Two-electron density-matrix bounds for 2-silylbutadiene (C₄H₈Si), (8e, 8o)

The model geometry is Cs, with these bond lengths in Å: C1–C2 1.33; C2–C3 1.45; Si–C3 1.89; C3–C4 1.34; C1–H1 1.08; C1–H2 1.08; C2–H3 1.09; Si–H4, Si–H6 1.47; Si–H5 1.46; C4–H7 1.08; C4–H8 1.08. Angles: C3–C2–C1 125°, Si–C3–C2 120°, C4–C3–C2 119°, H3–C2–C1 119°, H1–C1–C2 122°, H2–C1–C2 122°, H5–Si–C3 108°, H4–Si–C3 110°, H7–C4–C3 122°, H8–C4–C3 122°. Dihedrals: H4–Si–C3–C2 60°, Si–C3–C2–C1 0°, C4–C3–C2–C1 180°, C3–C2–C1–H1 180°, H2–C1–C2–C3 0°, H5–Si–C3–C2 180°, H7–C4–C3–C2 180°, H8–C4–C3–C2 0°, H3–C2–C1–H1 0°. H is the Coulomb Hamiltonian of 8 electrons in the 8 natural orbitals of a ¹A′ CASSCF/6-31G solution, with 19 inner orbitals (17 a′, 2 a″) kept full. This finite model is defined by its integrals in double precision, and its lower bounds say nothing about the continuum.

Orbitals (Cs labels; main atomic weights):
1 (a′): σ(C3–C4, C4–H8); C3 2p 31%, C4 2s 27%, C4 2p 22%
2 (a′): σ(C3–C4, C4–H8); C4 2p 51%, H8 1s 33%
3 (a″): π(C–C); C2/C4 2p 50%, C3 2p 38%
4 (a″): π(C1–C2, C3–C4); C1 2p 40%, C4 2p 25%, C2 2p 24%
5 (a″): π*(C1–C2, C3–C4); C1 2p 37%, C4 2p 27%, C2 2p 24%
6 (a″): π*(C–C); C3 2p 37%, C2 2p 26%, C4 2p 23%
7 (a′): σ*(C3–C4, C4–H8); H8 1s 40%, C4 2s 33%
8 (a′): σ*(C3–C4, C4–H8); C4 2p 42%, C3 2p 20%, C3 2s 18%

The determinant Φ with occupations |22220000⟩ lies at −444.8867 hartree. E is H's lowest singlet eigenvalue, in millihartree (mEh) from there, and −E will be called the correlation energy. How closely does each positivity condition bound E, and what does it forbid?

Energy bounds are rounded outwards (lower ones down, upper ones up). The gaps and percentages that follow come from the printed numbers, and are rounded down where marked ≥.

⟨H⟩ is linear in the one- and two-electron density matrices (the moments), so its minimum under conditions that every state obeys is a lower bound, here certified in interval arithmetic. The minimizing moments are called the optimum. With annihilators a, occupations n = a†a and their total N, ⟨B†B⟩ ≥ 0 for any linear combination B of monomials aa (D), a†a† (Q) or a†a (G). For aaa (T1) or a†aa (T2), the three-electron terms cancel in ⟨B†B + BB†⟩ ≥ 0. The moments are spin-invariant, and obey the sum rules ⟨X(N − 8)⟩ = ⟨XS_z⟩ = 0 for X = 1 or a†a. So the 8 electrons form 10 singlet and 18 triplet pairs, as do the 8 holes. The 580 distinct moments fill blocks of these sizes.
operators | A′ | A″
D, Q, spin 0 | 20 | 16
D, Q, spin 1 | 12 | 16
G, spin 0 | 32 | 32
G, spin 1 | 32 | 32
T1, spin 1/2 | 84 | 84
T1, spin 3/2 | 28 | 28
T2, spin 1/2 | 256 | 256
T2, spin 3/2 | 112 | 112

H couples Φ by V = 92 mEh to a function with occupations |22202000⟩ that lies Δ = 513 above it, so those two alone reach about Δ/2 − √(V² + Δ²/4) = −16. Full CI (900 ¹A′ functions) gives a state Ψ with the leading weights |22220000⟩ 0.898, |22202000⟩ 0.031, |22111100⟩ 0.028, |22020200⟩ 0.0059, |22022000⟩ 0.0053, |22200200⟩ 0.0038 and occupations 1.984, 1.979, 1.936, 1.889, 0.114, 0.060, 0.020, 0.017. Ψ proves E ≤ −106.663 and is numerically exact, so a lower bound's gap to that is its own slack. Among cheaper upper bounds, CISD (81 functions) gives −99.6, CISDT (289 functions) gives −100.0 and CISDTQ (611 functions) gives −106.501.

In the ladder, Pauli caps each spin orbital at one electron. An eigenvalue is the least value of a condition's mean square over B with coefficients of norm 1, and the last column has those below −10⁻⁵ of the next two conditions, at each optimum.
conditions | E ≥ | gap | gap over −E | seconds | eigenvalues
D | −3348 | 3241.337 | 3039% | 0.2 | Q −3.0, G −12
D+Pauli | −2797 | 2690.337 | 2522% | 0.2 | Q −1.0, G −5.9
DQ | −803 | 696.337 | 653% | 0.2 | G −2.6, T1 −0.50
DG | −118.18 | 11.517 | 11% | 0.4 | Q −0.028, T1 −0.026
DQG | −115.22 | 8.557 | 8.0% | 0.5 | T1 −0.0064, T2 −0.013
DQG+T1 | −108.634 | 1.971 | 1.8% | 1 | T2 −0.0020
DQG+T2 | −106.868 | 0.205 | 0.19% | 6.6 | –
DQG+T1+T2 | −106.868 | 0.205 | 0.19% | 6.9 | –

D alone lets orbital 1 [σ(C3–C4, C4–H8)] hold 3.68 electrons, and Pauli closes 17% of the D gap.

The D+Pauli optimum violates Q, for example on orbital 1 [σ(C3–C4, C4–H8)]. For B = a†₁↑a†₁↓, B†B = (1−n₁↑)(1−n₁↓) = 1 − n₁↑ − n₁↓ + n₁↑n₁↓ has the mean 0.003 in Ψ, but −0.875 in that optimum. In all, Q closes 74% of the D+Pauli gap. Imposing this inequality alone gives E ≥ −2686, or 5.6% of the gain from Q.

The DQ optimum violates G, for example on orbitals 1 [σ(C3–C4, C4–H8)], 4 [π(C1–C2, C3–C4)] and 5 [π*(C1–C2, C3–C4)]. Take B₁ = a†₁↑a₅↓ and B₂ = a†₁↑a₄↓.
rounded mean of | Ψ | DQ
B₁†B₁ = (1−n₁↑)n₅↓ = n₅↓ − n₁↑n₅↓ | 0.002 | 0.102
B₂†B₂ = (1−n₁↑)n₄↓ = n₄↓ − n₁↑n₄↓ | 0.006 | 0.048
B₁†B₂ = (1 − n₁↑)a†₅↓a₄↓ | 0.000 | −0.226
In the last column the cross term's size exceeds the Cauchy–Schwarz limit √(0.102×0.048) = 0.070. For B = B₁ + B₂, ⟨B†B⟩ = 0.102 + 0.048 − 2×0.226 = −0.302, against 0.008 in Ψ. In all, G closes 99% of the DQ gap. Imposing this 2×2 block alone gives E ≥ −801, or 0.3% of the gain from G. All of G on these 3 orbitals gives E ≥ −794, or 1.3% of that gain.

The DG optimum violates Q, for example on orbitals 2 [σ(C3–C4, C4–H8)], 4 [π(C1–C2, C3–C4)] and 5 [π*(C1–C2, C3–C4)]. Take B₁ = a†₅↑a†₅↓, B₂ = a†₄↑a†₄↓ and B₃ = a†₂↑a†₂↓.
rounded mean of | Ψ | DG
B₁†B₁ = (1−n₅↑)(1−n₅↓) = 1 − n₅↑ − n₅↓ + n₅↑n₅↓ | 0.9252 | 0.9251
B₂†B₂ = (1−n₄↑)(1−n₄↓) = 1 − n₄↑ − n₄↓ + n₄↑n₄↓ | 0.0380 | 0.0474
B₃†B₃ = (1−n₂↑)(1−n₂↓) = 1 − n₂↑ − n₂↓ + n₂↑n₂↓ | 0.0061 | 0.0060
B₁†B₂ = a₅↓a₅↑a†₄↑a†₄↓ = a†₄↑a†₄↓a₅↓a₅↑ | −0.1724 | −0.1975
B₁†B₃ = a₅↓a₅↑a†₂↑a†₂↓ = a†₂↑a†₂↓a₅↓a₅↑ | −0.0039 | −0.0214
B₂†B₃ = a₄↓a₄↑a†₂↑a†₂↓ = a†₂↑a†₂↓a₄↓a₄↑ | 0.0011 | −0.0056
For B = B₁ + 4B₂ + 4B₃, the last column gives ⟨B†B⟩ = 0.9251 + 16×0.0474 + 16×0.0060 − 8×0.1975 − 8×0.0214 − 32×0.0056 = −0.1509, against 0.2556 in Ψ. In all, Q closes 26% of the DG gap. Imposing this 3×3 block alone gains next to nothing. All of Q on these 3 orbitals gains next to nothing.

The DQG optimum violates T1, for example on orbitals 3 [π(C–C)], 4 [π(C1–C2, C3–C4)] and 6 [π*(C–C)]. Take B₁ = a₆↑a₄↓a₄↑ and B₂ = a₆↑a₃↓a₃↑ (braces are anticommutators).
rounded mean of | Ψ | DQG
{B₁†, B₁} = n₄↑n₄↓n₆↑ + (1−n₄↑)(1−n₄↓)(1−n₆↑) = 1 − n₄↑ − n₄↓ − n₆↑ + n₄↑n₄↓ + n₄↑n₆↑ + n₄↓n₆↑ | 0.0402 | 0.0490
{B₂†, B₂} = n₃↑n₃↓n₆↑ + (1−n₃↑)(1−n₃↓)(1−n₆↑) | 0.0119 | 0.0080
{B₁†, B₂} = [n₆↑ + (1−n₆↑)]a†₄↑a†₄↓a₃↓a₃↑ = a†₄↑a†₄↓a₃↓a₃↑ | 0.0171 | 0.0217
In the last column the cross term's size exceeds the Cauchy–Schwarz limit √(0.0490×0.0080) = 0.0198. For B = B₁ − 2B₂, ⟨B†B + BB†⟩ = 0.0490 + 4×0.0080 − 4×0.0217 = −0.0058, against 0.0194 in Ψ. In all, T1 closes 77% of the DQG gap. Imposing this 2×2 block alone gains next to nothing. All of T1 on these 3 orbitals gives E ≥ −115.18, or 0.6% of the gain from T1.

The DQG optimum violates T2, for example on orbitals 1, 2 [σ(C3–C4, C4–H8)], 4 [π(C1–C2, C3–C4)] and 7 [σ*(C3–C4, C4–H8)]. Take B₁ = a†₄↓a₇↓a₂↑ and B₂ = a†₄↓a₇↓a₁↑.
rounded mean of | Ψ | DQG
{B₁†, B₁} = n₂↑(1−n₄↓)n₇↓ + (1−n₂↑)n₄↓(1−n₇↓) = n₄↓ − n₂↑n₄↓ + n₂↑n₇↓ − n₄↓n₇↓ | 0.0050 | 0.0046
{B₂†, B₂} = n₁↑(1−n₄↓)n₇↓ + (1−n₁↑)n₄↓(1−n₇↓) | 0.0043 | 0.0001
{B₁†, B₂} = [(1−n₄↓)n₇↓ − n₄↓(1−n₇↓)]a†₂↑a₁↑ = −(n₄↓ − n₇↓)a†₂↑a₁↑ | 0.0021 | 0.0034
In the last column the cross term's size exceeds the Cauchy–Schwarz limit √(0.0046×0.0001) = 0.0007. For B = B₁ − B₂, ⟨B†B + BB†⟩ = 0.0046 + 0.0001 − 2×0.0034 = −0.0021, against 0.0051 in Ψ. In all, T2 closes 98% of the DQG gap. Imposing this 2×2 block alone gains next to nothing. All of T2 on these 4 orbitals gives E ≥ −115.19, or 0.4% of the gain from T2.

The DQG+T1 optimum violates T2, for example on orbitals 3 [π(C–C)], 4 [π(C1–C2, C3–C4)] and 5 [π*(C1–C2, C3–C4)]. Take B₁ = a†₅↓a₅↑a₄↑, B₂ = a†₅↓a₅↑a₃↑, B₃ = a†₃↓a₄↑a₃↑ and B₄ = a†₄↓a₄↑a₃↑.
rounded mean of | Ψ | DQG+T1
{B₁†, B₁} = n₄↑n₅↑(1−n₅↓) + (1−n₄↑)(1−n₅↑)n₅↓ = n₅↓ + n₄↑n₅↑ − n₄↑n₅↓ − n₅↑n₅↓ | 0.02012 | 0.02070
{B₂†, B₂} = n₃↑n₅↑(1−n₅↓) + (1−n₃↑)(1−n₅↑)n₅↓ | 0.01303 | 0.01188
{B₃†, B₃} = n₃↑(1−n₃↓)n₄↑ + (1−n₃↑)n₃↓(1−n₄↑) | 0.00408 | 0.00438
{B₄†, B₄} = n₃↑n₄↑(1−n₄↓) + (1−n₃↑)(1−n₄↑)n₄↓ | 0.00334 | 0.00353
{B₁†, B₂} = [n₅↑(1−n₅↓) − (1−n₅↑)n₅↓]a†₄↑a₃↑ = (n₅↑ − n₅↓)a†₄↑a₃↑ | 0.00003 | 0.00037
{B₁†, B₃} = −[n₄↑ + (1−n₄↑)]a†₃↓a†₅↑a₅↓a₃↑ = −a†₃↓a†₅↑a₅↓a₃↑ | 0.00482 | 0.00578
{B₁†, B₄} = −[n₄↑ + (1−n₄↑)]a†₄↓a†₅↑a₅↓a₃↑ = −a†₄↓a†₅↑a₅↓a₃↑ | −0.00003 | −0.00037
{B₂†, B₃} = [n₃↑ + (1−n₃↑)]a†₃↓a†₅↑a₅↓a₄↑ = a†₃↓a†₅↑a₅↓a₄↑ | 0.00003 | 0.00037
{B₂†, B₄} = [n₃↑ + (1−n₃↑)]a†₄↓a†₅↑a₅↓a₄↑ = a†₄↓a†₅↑a₅↓a₄↑ | 0.00227 | 0.00304
{B₃†, B₄} = −[n₃↑n₄↑ − (1−n₃↑)(1−n₄↑)]a†₄↓a₃↓ = (1 − n₃↑ − n₄↑)a†₄↓a₃↓ | 0.00276 | 0.00291
For B = B₁ − B₂ − 3B₃ + 3B₄, the last column gives ⟨B†B + BB†⟩ = 0.02070 + 0.01188 + 9×0.00438 + 9×0.00353 − 2×0.00037 − 6×0.00578 − 6×0.00037 + 6×0.00037 − 6×0.00304 − 18×0.00291 = −0.00227, against 0.00765 in Ψ. In all, T2 closes 90% of the DQG+T1 gap. Imposing this 4×4 block alone gives E ≥ −108.626, or 0.5% of the gain from T2. All of T2 on these 3 orbitals gives E ≥ −108.599, or 2.0% of that gain.

The optima's moments, here and above, are uncertified. In this selection, n with no arrow counts both spins, and S is an orbital's spin.
rounded mean of | Ψ | DQG+T1+T2 | DQG+T1 | DQG | DQ
n₁ | 1.984 | 1.983 | 1.983 | 1.980 | 1.357
n₂ | 1.979 | 1.979 | 1.977 | 1.978 | 1.171
n₃ | 1.936 | 1.936 | 1.936 | 1.932 | 1.265
n₄ | 1.889 | 1.889 | 1.888 | 1.877 | 1.150
n₅ | 0.114 | 0.114 | 0.118 | 0.125 | 0.864
n₆ | 0.060 | 0.060 | 0.061 | 0.067 | 0.720
n₇ | 0.020 | 0.020 | 0.021 | 0.022 | 0.819
n₈ | 0.017 | 0.017 | 0.018 | 0.019 | 0.653
a†₅↑a†₅↓a₄↓a₄↑ | −0.172 | −0.173 | −0.175 | −0.194 | −0.063
a†₆↑a†₆↓a₃↓a₃↑ | −0.080 | −0.080 | −0.083 | −0.114 | −0.049
a†₅↑a†₅↓a₃↓a₃↑ | −0.073 | −0.073 | −0.072 | −0.075 | −0.094
S₅·S₆ | −0.022 | −0.022 | −0.021 | −0.014 | 0.096
S₃·S₄ | −0.021 | −0.021 | −0.020 | −0.013 | 0.079

So −106.868 ≤ E ≤ −106.663. CISD provably holds at least 99.6/115.22 ≥ 86.4% of the correlation energy by DQG, and 99.6/106.868 ≥ 93.1% by DQG+T1+T2.